Conditions for an energy difference from 2-RDM bounds: 8 electrons in 6 orbitals of the cyanate ion with its N–C bond stretched to 1.35 Å

The cyanate ion (CNO⁻, SMILES N#C[O-]), with its N–C bond stretched from 1.17 to 1.35 Å. It lies along z. Bond lengths in Å: C–O 1.21. We keep 8 electrons in 6 localized RHF/cc-pVDZ orbitals, and freeze the other 14. Filled in the mean field: 1 = px(O), 2 = σ(N–C), 3 = πx(N–C), 4 = πy(N–C). Empty: 5 = πx*(N–C–O), 6 = σ*(N–C).

H = Σ h_pq E_pq + ½ Σ (pq|rs)(E_pq E_rs − δ_qr E_ps), where E_pq = a_p†a_q + b_p†b_q, and a and b annihilate up and down electrons. Our bounds are for this finite model, defined by these rounded integrals, with h_pq = h_qp, (pq|rs) = (qp|rs) = (rs|pq) and all others zero. All energies are in millihartree.
h11 = −2618, h22 = −4109, h33 = −3127, h44 = −3127, h55 = −2820, h66 = −2959, h13 = −85, h15 = 222, h26 = −131, h35 = −58
(11|11) = 681, (11|22) = 303, (11|33) = 265, (11|44) = 259, (11|55) = 409, (11|66) = 296, (22|22) = 761, (22|33) = 542, (22|44) = 542, (22|55) = 516, (22|66) = 707, (33|33) = 516, (33|44) = 473, (33|55) = 454, (33|66) = 551, (44|44) = 516, (44|55) = 425, (44|66) = 551, (55|55) = 510, (55|66) = 521, (66|66) = 726
(12|12) = 3, (13|13) = 12, (14|14) = 1, (15|15) = 82, (16|16) = 3, (23|23) = 65, (24|24) = 65, (25|25) = 31, (26|26) = 163, (34|34) = 22, (35|35) = 124, (36|36) = 32, (45|45) = 12, (46|46) = 32, (56|56) = 41
(11|13) = 8, (11|15) = 125, (11|26) = −50, (11|35) = −78, (22|13) = 7, (22|15) = −75, (22|26) = 15, (22|35) = 4, (33|13) = −10, (33|15) = −65, (33|26) = 57, (33|35) = 68, (44|13) = −8, (44|15) = −56, (44|26) = 57, (44|35) = 58, (55|13) = 14, (55|15) = −35, (55|26) = −27, (55|35) = −28, (66|13) = −2, (66|15) = −76, (66|26) = 62, (66|35) = 44
(12|16) = −1, (12|23) = 4, (12|25) = −8, (12|36) = −7, (12|56) = 5, (13|15) = −11, (13|26) = −30, (13|35) = −34, (14|34) = −1, (14|45) = −3, (15|26) = 3, (15|35) = −5, (16|23) = −11, (16|25) = 5, (16|36) = 1, (16|56) = −10, (23|25) = −15, (23|36) = 7, (23|56) = 46, (24|46) = 7, (25|36) = 26, (25|56) = −18, (26|35) = 110, (34|45) = 5

Let Δ be the energy of the lowest doublet with 7 electrons less that of the lowest singlet with 8, which is an ionization energy within these orbitals. The difference of two lower bounds only estimates Δ. A rigorous window takes each lower bound against the other state's upper bound, so its width is the sum of the two gaps. Which conditions narrow it? The variational 2-RDM (two-electron reduced density matrix) lower bound, or bootstrap, is a semidefinite program. Its unknowns are the one- and two-body moments (expectation values), and it minimizes ⟨H⟩ under conditions that the true state meets. The moments that it finds, the minimizer, need not be those of any state. They can be taken real, and averaged over spin rotations and the changes of orbitals' signs that leave H unchanged. For an open shell, averaging over rotations makes the program smaller but the bound weaker. We start with the sum rules ⟨N⟩ = 8, ⟨E_pq N⟩ = 8⟨E_pq⟩ and ⟨S²⟩ = 0 for the singlet, or ⟨N⟩ = 7, ⟨E_pq N⟩ = 7⟨E_pq⟩ and ⟨S²⟩ = ¾ for the doublet, and with ⟨O†O⟩ ≥ 0 for every O that removes two electrons (the P condition), adds two (Q) or moves one (G). At each step we try further conditions, going on to larger ones, up to a limit, if none gains much. We shortlist them by their results, and from that list keep for both states the cheapest that narrows the window at least three quarters as much as the best. Where a cost differs between the states we give the larger.

For orbital 1, say, α1 = a1†a1, β1 = b1†b1, α1′ = 1 − α1, n1 = E11, m1 = 2 − n1, q1 = n1 − 1, S1 is its spin, and z1, s1 and d1 project on zero, single and double occupation. Numbers are computed in floating point unless they are called proved. Proved bounds are rounded outwards. Unproved energies and gains can be off by 1 in their last digit, as we round them so that they add up. Working uses the printed numbers, an expectation value given without working uses the unrounded moments, and a 0 may be a small number rounded.

The upper bounds come from trial states. Their main configurations are given as the number of electrons in each orbital, with their weights rounded down.
With 8 electrons, the lowest singlet eigenvector is at −14341.641, with 222200 95.9%, 220220 1.8%, 211211 0.98%, 202202 0.35%, 022220 0.32%, 221210 0.29%.
With 7 electrons, the lowest doublet eigenvector is at −14247.663, with 221200 71.2%, 122200 20.9%, 121210 2.8%, 220210 2.1%, 021220 0.67%, 022210 0.45%.
They put Δ at 93.978.

Step 1. P, Q and G leave gaps of 1.727 and 11.277. So the difference of the two lower bounds has an error of −9.550, and the window on Δ has width 13.004.

We look at the singlet. We show a few of the moments, rounded, in units of 10⁻⁴. We mostly pick ones that differ a lot from the trial state's, or that a test below depends on.
moment | meaning | trial state | minimizer
z4 | πy(N–C) empty | 4 | 7
m3n5 | holes in πx(N–C) times electrons in πx*(N–C–O) | 911 | 989
n5n6 | electrons in πx*(N–C–O) times electrons in σ*(N–C) | 113 | 181
S2·S4 | spin correlation of σ(N–C) and πy(N–C) | 0 | 2
S5·S6 | spin correlation of πx*(N–C–O) and σ*(N–C) | −41 | −54
E62² | a pair from σ(N–C) to σ*(N–C) | −1210 | −1277
E52E63 | electrons from σ(N–C) to πx*(N–C–O) and from πx(N–C) to σ*(N–C) | 177 | 58
Against the trial state, the minimizer changes the terms of H that move no electrons by +3.04. Among the others, it saves most on moving two electrons from σ(N–C) and πx(N–C) to πx*(N–C–O) and σ*(N–C) (−1.95), then a pair from σ(N–C) to σ*(N–C) (−1.10), then a pair from πx(N–C) to πx*(N–C–O) (−0.69).
With K = n5 + n6 electrons excited, ⟨K(K − 1)⟩/⟨K⟩ would be 1 for double excitations alone. It is 0.99 in the trial state and 1.14 in the minimizer, whose excitations come in larger bunches.

To find the numbered tests, we scan thousands of simple inequalities at the minimizer, and pick a few that it breaks, favouring short ones with a large estimated gain.

(1) An odd number of electrons in σ(N–C) leaves a net spin. With Y = m2 − 1 and T = S2 − 2 S4, Y + 2Tz is odd, so its square is at least 1, and averaging over rotations gives 3Y² + 4T² ≥ 3.
⟨Y²⟩ = ⟨1 − m2 + 2 z2⟩ = 10000 − 191 + 2(45) = 9899
⟨T²⟩ = ⟨¾ s2 + 3 s4 − 4 S2·S4⟩ = ¾(101) + 3(0) − 4(2) ≈ 68
⟨3Y² + 4T² − 3⟩ = 3(9899) + 4(68) − 30000 = −31, which is impossible. The trial state gives 0.

We look at the doublet.
moment | meaning | trial state | minimizer
d6 | σ*(N–C) doubly occupied | 46 | 85
m4 | holes in πy(N–C) | 13 | 277
q3 | excess electrons in πx(N–C) | 1886 | 2251
S3·S6 | spin correlation of πx(N–C) and σ*(N–C) | 11 | 46
E52E63 | electrons from σ(N–C) to πx*(N–C–O) and from πx(N–C) to σ*(N–C) | 66 | −343
Against the trial state, the minimizer changes the terms of H that move no electrons by +11.52. Among the others, it saves most on moving two electrons from σ(N–C) and πx(N–C) to πx*(N–C–O) and σ*(N–C) (−9.78), then a pair from πx(N–C) to πx*(N–C–O) (−3.68).

(2) The spin of πx(N–C) can couple to σ*(N–C) only while that holds one electron, and S3·S6 is −¾ in a singlet and ¼ in a triplet. So S3·S6 ≤ ¼ s6.
⟨¼ s6 − S3·S6⟩ = ¼(63) − 46 ≈ −30, which is impossible. The trial state gives 7.6.

(3) The spin of σ*(N–C) can't pair fully with σ(N–C) and πx*(N–C–O) at once. They have spin j ≤ 1, and its product with a spin ½ is at least −(j + 1)/2. So S6·(S2 + S5) ≥ −s6.
⟨s6 + S2·S6 + S5·S6⟩ = 63 + (−47) + (−39) = −23, which is impossible. The trial state gives 14.8. Mixing in 23/37.8 ≈ 61% of the trial state would repair it, so alone it can close at most that much of the gap.

Erdahl's T1 condition is ⟨O†O + OO†⟩ ≥ 0 for any sum O of products of three annihilators. The three-body terms cancel. T2 is like T1, but for products of a creator followed by two annihilators. Braces limit O to some orbitals. Three sets in braces give the orbitals for each of O's three factors. Doublet or quartet limits O to that spin. We can ask that a few orbitals have a positive reduced density matrix, with only the electron numbers and spins that the other orbitals can complete. Its higher moments are new unknowns, shared with any other condition on those orbitals.
A condition's cost is its number of Lagrange multipliers: one for an equation or inequality, and r(r + 1)/2 for each spin block with r rows, which makes 2034 for P, Q and G. Its gain is the rise in the bound when we add it and solve again.
To search for good orbitals for a type of condition, we estimate the gains of many choices for one state, solve with up to three of the most promising, and list the best for that state. Other candidates may just take the orbitals of a numbered test. In all we solve with 17 conditions, and list 11.
condition | cost | singlet's gain | doublet's gain | error | width
(3) alone | 1 | 0.017 | 0.182 | −9.385 | 12.805
density matrix of {2,4} | 15 | 0.052 | 0.075 | −9.527 | 12.877
density matrix of {3,6} | 15 | 0.011 | 0.373 | −9.188 | 12.620
(1) for every choice of orbitals | 30 | 0.041 | 0.000 | −9.591 | 12.963
(2) for every choice of orbitals | 30 | 0.051 | 0.637 | −8.964 | 12.316
quartet T1 on {1,2,3,5,6} | 55 | 0.000 | 1.032 | −8.518 | 11.972
(3) for every choice of orbitals | 60 | 0.056 | 0.474 | −9.132 | 12.474
T1 on {6}{2,3}{1,2,3,4,6} | 120 | 0.007 | 1.869 | −7.688 | 11.128
T1 on {2,3,5,6} | 220 | 0.276 | 1.478 | −8.348 | 11.250
T1 on {2,3,4,6} | 220 | 0.165 | 2.166 | −7.549 | 10.673
quartet T2 on {2,3,5,6}†{1,5,6}{2,5,6} | 300 | 0.522 | 1.971 | −8.101 | 10.511
We keep T1 on {6}{2,3}{1,2,3,4,6}, and the gaps become 1.720 and 9.408.

Step 2. The doublet has the larger gap.
moment | meaning | trial state | minimizer
d5 | πx*(N–C–O) doubly occupied | 110 | 211
m4 | holes in πy(N–C) | 13 | 139
z2 | σ(N–C) empty | 44 | 75
m2n6 | holes in σ(N–C) times electrons in σ*(N–C) | 242 | 353
E52E63 | electrons from σ(N–C) to πx*(N–C–O) and from πx(N–C) to σ*(N–C) | 66 | −288

The negative eigenvalues of the whole T1 matrix, over spin orbitals, add up to −1175 in those units, with most weight on products of the orbitals 125 (18%), 135 (12%), 256 (8%) and 335 (5%). Those of T2 add up to −5387, led by 5†15 (7%), 5†35 (5%), 6†15 (5%) and 2†26 (4%).

(4) W = 2 S2·S6 + S2·S3 vanishes unless σ(N–C) has an unpaired electron. If only orbital 6 has one too, W ≥ −3/2, and if only 3 has, W ≥ −¾. If both have, W is ¾ in the quartet and −¾ ± ½√3 in the doublets. So, rounding down, W ≥ −(13/8) s2.
⟨(13/8) s2 + 2 S2·S6 + S2·S3⟩ = (13/8)(60) + 2(−47) + (−41) = −37.5, which is impossible. The trial state gives 22.5. So alone it can close at most 37.5/60 ≈ 62% of the gap.

(5) This tests the amplitude for moving a pair from πy(N–C) to σ*(N–C) with the T1 operators u = a2a6b6, v = a2a5b5 and w = a2a4b4, writing (u,v) for ⟨u†v + vu†⟩.
(u,u) = ⟨α2α6β6 + α2′α6′β6′⟩ = ⟨½ m2 + d6 − ½ m2n6⟩ = ½(210) + 75 − ½(353) = 3.5
(v,v) = ⟨α2α5β5 + α2′α5′β5′⟩ = ⟨½ m2 + d5 − ½ m2n5⟩ = ½(210) + 211 − ½(225) = 203.5
(w,w) = ⟨α2α4β4 + α2′α4′β4′⟩ = ⟨1 − ½ m2 − m4 + z4 + ½ m2m4⟩ = 10000 − ½(210) − 139 + 27 + ½(114) = 9840
(u,v) = ⟨a6†b6†b5a5⟩ = ⟨½ E65²⟩ = ½(67) = 33.5
(u,w) = ⟨a6†b6†b4a4⟩ = ⟨½ E64²⟩ = ½(−932) = −466
(v,w) = ⟨a5†b5†b4a4⟩ = ⟨½ E54²⟩ = ½(−270) = −135
For O = 20u − 2v + w, (O,O) = 400(3.5) + 4(203.5) + 9840 − 80(33.5) + 40(−466) − 4(−135) = −8726, which is impossible. The trial state gives 4697. So alone it can close at most 8726/13423 ≈ 65% of the gap.

T2′ extends T2 by letting each of its two squares add its own single annihilators, on any of the same orbitals, to O.
We solve with 16 conditions, and list 8.
condition | cost | singlet's gain | doublet's gain | error | width
(4) alone | 1 | 0.000 | 0.209 | −7.479 | 10.919
(5) alone | 1 | 0.003 | 0.384 | −7.307 | 10.741
T2′ on {1,3} | 81 | 0.011 | 0.162 | −7.537 | 10.955
(4) for every choice of orbitals | 120 | 0.047 | 0.217 | −7.518 | 10.864
T1 on {2,4,5,6} | 220 | 0.128 | 0.559 | −7.257 | 10.441
T1 on {1,2,3,5} | 220 | 0.021 | 1.268 | −6.441 | 9.839
quartet T2 on {2,3,5,6} | 300 | 0.833 | 1.418 | −7.103 | 8.877
T1 on {1,3,5}{1,3,5}{1,2,5,6} | 379 | 0.383 | 2.474 | −5.597 | 8.271
We keep quartet T2 on {2,3,5,6}, and the gaps become 0.887 and 7.990.

Step 3. The doublet has the larger gap.
moment | meaning | trial state | minimizer
m4 | holes in πy(N–C) | 13 | 227
q3 | excess electrons in πx(N–C) | 1886 | 2193
m1n5 | holes in px(O) times electrons in πx*(N–C–O) | 753 | 852
q3n5 | excess electrons in πx(N–C) times electrons in πx*(N–C–O) | −263 | −336
E62E53 | electrons from σ(N–C) to σ*(N–C) and from πx(N–C) to πx*(N–C–O) | −923 | −1223

(6) This tests the spins and occupations of px(O), πx(N–C) and πx*(N–C–O) with the T1 operators u = a1a3b5 and v = b1a3a5.
(u,u) = ⟨α1α3β5 + α1′α3′β5′⟩ = ⟨¼ m1 + ¼ n5 − ¼ m1q3 − ¼ m1n5 + ¼ q3n5 + ⅓ S1·S3 − ⅓ S1·S5 − ⅓ S3·S5⟩ = ¼(2789) + ¼(783) − ¼(2204) − ¼(852) + ¼(−336) + ⅓(11) − ⅓(−228) − ⅓(−2) ≈ 125
(v,v) = ⟨β1α3α5 + β1′α3′α5′⟩ = ⟨¼ m1 + ¼ n5 − ¼ m1q3 − ¼ m1n5 + ¼ q3n5 − ⅓ S1·S3 − ⅓ S1·S5 + ⅓ S3·S5⟩ = ¼(2789) + ¼(783) − ¼(2204) − ¼(852) + ¼(−336) − ⅓(11) − ⅓(−228) + ⅓(−2) ≈ 117
(u,v) = ⟨−a1†b5†b1a5⟩ = ⟨⅔ S1·S5⟩ = ⅔(−228) = −152
For O = u + v, (O,O) = 125 + 117 + 2(−152) = −62, which is impossible. The trial state gives 18.9.

(7) An odd number of electrons in px(O), πx(N–C) and πx*(N–C–O) leaves a net spin. With Y = m1 − q3 − n5 and T = S1 − S3 + S5, Y + 2Tz is odd, so 3Y² + 4T² ≥ 3.
⟨Y²⟩ = ⟨1 + m1 + n5 + 2 z1 − s3 + 2 d5 − 2 m1q3 − 2 m1n5 + 2 q3n5⟩ = 10000 + 2789 + 783 + 2(140) − 7357 + 2(225) − 2(2204) − 2(852) + 2(−336) = 161
⟨T²⟩ = ⟨¾ s1 + ¾ s3 + ¾ s5 − 2 S1·S3 + 2 S1·S5 − 2 S3·S5⟩ = ¾(2509) + ¾(7357) + ¾(333) − 2(11) + 2(−228) − 2(−2) ≈ 7175
⟨3Y² + 4T² − 3⟩ = 3(161) + 4(7175) − 30000 = −817, which is impossible. The trial state gives 320. So alone it can close at most 817/1137 ≈ 72% of the gap.

We solve with 23 conditions, and list 10. From a long list like this one we also drop some at random, but never the best of all for that state.
condition | cost | singlet's gain | doublet's gain | error | width
(7) alone | 1 | 0.000 | 0.244 | −6.859 | 8.633
T1 on {1}{3}{5} | 4 | 0.000 | 0.376 | −6.727 | 8.501
T1 on {1,3,5} | 37 | 0.000 | 1.129 | −5.974 | 7.748
quartet T1 on {1,2,3,5,6} | 55 | 0.000 | 0.520 | −6.583 | 8.357
(7) for every choice of orbitals | 60 | 0.000 | 0.244 | −6.859 | 8.633
(6) for every choice of orbitals | 60 | 0.000 | 0.374 | −6.729 | 8.503
quartet T2 on {2,3,5,6}†{1,3,5,6}{2,3,5,6} | 820 | 0.338 | 1.889 | −5.552 | 6.650
density matrix of {1,3,5,6} | 846 | 0.240 | 4.007 | −3.336 | 4.630
T1 on {1,2,3,5,6} | 875 | 0.147 | 3.749 | −3.501 | 4.981
T2 on {1,2,3,5,6}†{1,3}{1,3,5} | 940 | 0.000 | 2.813 | −4.290 | 6.064
We keep the density matrix of {1,3,5,6}, and the gaps become 0.647 and 3.983.

Step 4. The doublet has the larger gap.
moment | meaning | trial state | minimizer
m4 | holes in πy(N–C) | 13 | 72
m2n6 | holes in σ(N–C) times electrons in σ*(N–C) | 242 | 307
S1·S2 | spin correlation of px(O) and σ(N–C) | −7 | −29
S2·S4 | spin correlation of σ(N–C) and πy(N–C) | 0 | 12
E62E53 | electrons from σ(N–C) to σ*(N–C) and from πx(N–C) to πx*(N–C–O) | −923 | −1083

(8) X = n6 − m2, the electrons in σ(N–C) and σ*(N–C) less 2, takes integer values, so X² ≥ X.
⟨X⟩ = ⟨n6 − m2⟩ = 211 − 183 = 28
⟨X²⟩ = ⟨m2 + n6 + 2 z2 + 2 d6 − 2 m2n6⟩ = 183 + 211 + 2(52) + 2(65) − 2(307) = 14
⟨½X(X − 1)⟩ = ½(14) − ½(28) = −7, which is impossible. The trial state gives 11.9.

(9) The spin of σ(N–C) can couple to πy(N–C) only while that holds one electron. So S2·S4 ≤ ¼ s4.
⟨¼ s4 − S2·S4⟩ = ¼(11) − 12 = −9.25, which is impossible. The trial state gives 0.

We solve with 18 conditions, and list 10.
condition | cost | singlet's gain | doublet's gain | error | width
density matrix of {2,6} | 15 | 0.000 | 0.063 | −3.273 | 4.567
(8) for every choice of orbitals | 15 | 0.000 | 0.063 | −3.273 | 4.567
(9) for every choice of orbitals | 30 | 0.031 | 0.071 | −3.296 | 4.528
T1 on {2,3,4,6} | 220 | 0.006 | 0.565 | −2.777 | 4.059
quartet T2 on {1,2,3,6} | 300 | 0.009 | 0.391 | −2.954 | 4.230
quartet T2 on {1,2,3,6}†{1,3,5,6}{2,3,5,6} | 820 | 0.178 | 0.639 | −2.875 | 3.813
density matrix of {2,3,5,6} | 846 | 0.459 | 3.356 | −0.439 | 0.815
T1 on {1,2,3,5,6} | 875 | 0.057 | 1.252 | −2.141 | 3.321
quartet T2 on {1,2,3,5,6} | 1275 | 0.233 | 0.887 | −2.682 | 3.510
all of T1 | 2695 | 0.253 | 1.961 | −1.628 | 2.416
We keep the density matrix of {2,3,5,6}, and the gaps become 0.188 and 0.627.

For comparison, P, Q and G would leave 0.903 and 3.627 with all of T1 at a cost of 2695, or 0.050 and 0.298 with all of T2′ at a cost of 30201.

For the member of the multiplet with Sz = S, which S₊ annihilates, instead of the average over rotations, P, Q and G alone would cost 5772 and leave an energy gap of 3.837 for the doublet.

For the conditions that we kept, the Lagrange multipliers write H as a constant plus terms with nonnegative expectation values (a sum-of-squares certificate, too long to print). Rounding them and the trial states, checking in exact arithmetic and rounding the result outwards proves −14341.830 ≤ E(singlet) ≤ −14341.641 and −14248.291 ≤ E(doublet) ≤ −14247.663.
So 93.350 ≤ Δ ≤ 94.167.